A one-dimensional mixture of one Bose gas and two Fermi gases with contact repulsion

Spinless particles fill an infinite line, with ħ = 1, total density 1 and pair potentials λc δ(x − x′). We bound the ground-state energy per particle, E, at λ = 0.05, 0.1, 1 and 5.

Species | Density | Mass | c with A | c with B | c with C
A (boson) | 0.4 | 1 | 2 | 2 | 0
B (fermion) | 0.4 | 1 | 2 | – | 2
C (fermion) | 0.2 | 1 | 0 | 2 | –

Bounds on E and e(γ) are rounded outwards (lower ones down, upper ones up). Gaps come from the printed numbers.

A Lieb–Liniger gas of density n, inverse mass μ and coupling g has the energy density μn³e(γ)/2, with γ = g/(μn). Here e rises from γ at weak coupling to π²/3, and is enclosed from its integral equation, at the unrounded γ. The lowest state of any symmetry is bosonic, so this is a lower bound for any set of species that share μ and g. Split H into such pieces, where the μ's of those that hold a species add to at most its 1/mass, and the g's of those that hold a pair to at most its λc. The pieces' energies add to a lower bound. Like fermions never meet, so their coupling counts as ∞.

λ | Piece | n | μ | g | γ | e(γ) ≥ | Energy
0.05 | AB | 0.8 | 0.054 | 0.1 | 2.31 | 1.154 | 0.01595
0.05 | BC | 0.6 | 0.027 | 0.1 | 6.17 | 1.941 | 0.00566
0.05 | B | 0.4 | 0.919 | ∞ | ∞ | 3.289 | 0.09672
0.05 | C | 0.2 | 0.973 | ∞ | ∞ | 3.289 | 0.01280
So E ≥ 0.1311.
0.1 | AB | 0.8 | 0.11 | 0.2 | 2.27 | 1.1412 | 0.03214
0.1 | BC | 0.6 | 0.055 | 0.2 | 6.06 | 1.9267 | 0.01144
0.1 | B | 0.4 | 0.835 | ∞ | ∞ | 3.2898 | 0.08790
0.1 | C | 0.2 | 0.945 | ∞ | ∞ | 3.2898 | 0.01244
So E ≥ 0.1439.
1 | AB | 0.8 | 0.71 | 2 | 3.52 | 1.480 | 0.2690
1 | BC | 0.6 | 0.288 | 2 | 11.6 | 2.410 | 0.0750
1 | B | 0.4 | 0.002 | ∞ | ∞ | 3.289 | 0.0002
1 | C | 0.2 | 0.712 | ∞ | ∞ | 3.289 | 0.0094
So E ≥ 0.353.
5 | AB | 0.8 | 1 | 10 | 12.5 | 2.461 | 0.6300
5 | C | 0.2 | 1 | ∞ | ∞ | 3.289 | 0.0132
So E ≥ 0.643. Unused coupling: BC 10.

From above, a group of species shares one Lieb–Liniger wavefunction, with μ averaged over its particles and g over its pairs. Groups that overlap are independent, and add the mean field λc n n′ for each two of their species. Separate domains divide the line; n is then the density inside one, and its energy is weighted by its share.

λ | Group | Domain (share) | n | μ | g | γ | e(γ) ≤ | Energy
0.05 | A | 1 (1) | 0.4 | 1 | 0.1 | 0.250 | 0.2010 | 0.00643
0.05 | B | 1 (1) | 0.4 | 1 | ∞ | ∞ | 3.290 | 0.10528
0.05 | C | 1 (1) | 0.2 | 1 | ∞ | ∞ | 3.290 | 0.01316
Mean field adds 0.02400, so E ≤ 0.1489.
0.1 | A | 1 (1) | 0.4 | 1 | 0.2 | 0.500 | 0.3660 | 0.01171
0.1 | B | 1 (1) | 0.4 | 1 | ∞ | ∞ | 3.290 | 0.10528
0.1 | C | 1 (1) | 0.2 | 1 | ∞ | ∞ | 3.290 | 0.01316
Mean field adds 0.04800, so E ≤ 0.1782.
1 | A | 1 (0.41) | 40/41 | 1 | 2 | 2.05 | 1.068 | 0.2033
1 | C | 1 (0.41) | 20/41 | 1 | ∞ | ∞ | 3.290 | 0.0783
1 | B | 2 (0.59) | 40/59 | 1 | ∞ | ∞ | 3.290 | 0.3024
So E ≤ 0.584.
5 | A | 1 (0.48) | 5/6 | 1 | 10 | 12.0 | 2.435 | 0.3382
5 | C | 1 (0.48) | 5/12 | 1 | ∞ | ∞ | 3.290 | 0.0571
5 | B | 2 (0.52) | 10/13 | 1 | ∞ | ∞ | 3.290 | 0.3893
So E ≤ 0.785.

Method | λ = 0.05 | λ = 0.1 | λ = 1 | λ = 5
E ≥, pieces of one species (0.03 s per λ) | 0.1248 | 0.1301 | 0.175 | 0.208
E ≥, pieces of up to two species (0.04 s) | 0.1311 | 0.1439 | 0.353 | 0.643
E ≥, pieces of up to three species (0.05 s) | 0.1311 | 0.1439 | 0.353 | 0.643
E ≤, all independent | 0.1489 | 0.1782 | 0.656 | 2.609
E ≤, one group | 1.6450 | 1.6450 | 1.645 | 1.645
E ≤, all apart | 0.5126 | 0.5789 | 1.018 | 1.420
E ≤, best grouping | 0.1489 | 0.1782 | 0.584 | 0.785
best gap/upper bound | 12% | 19% | 40% | 18%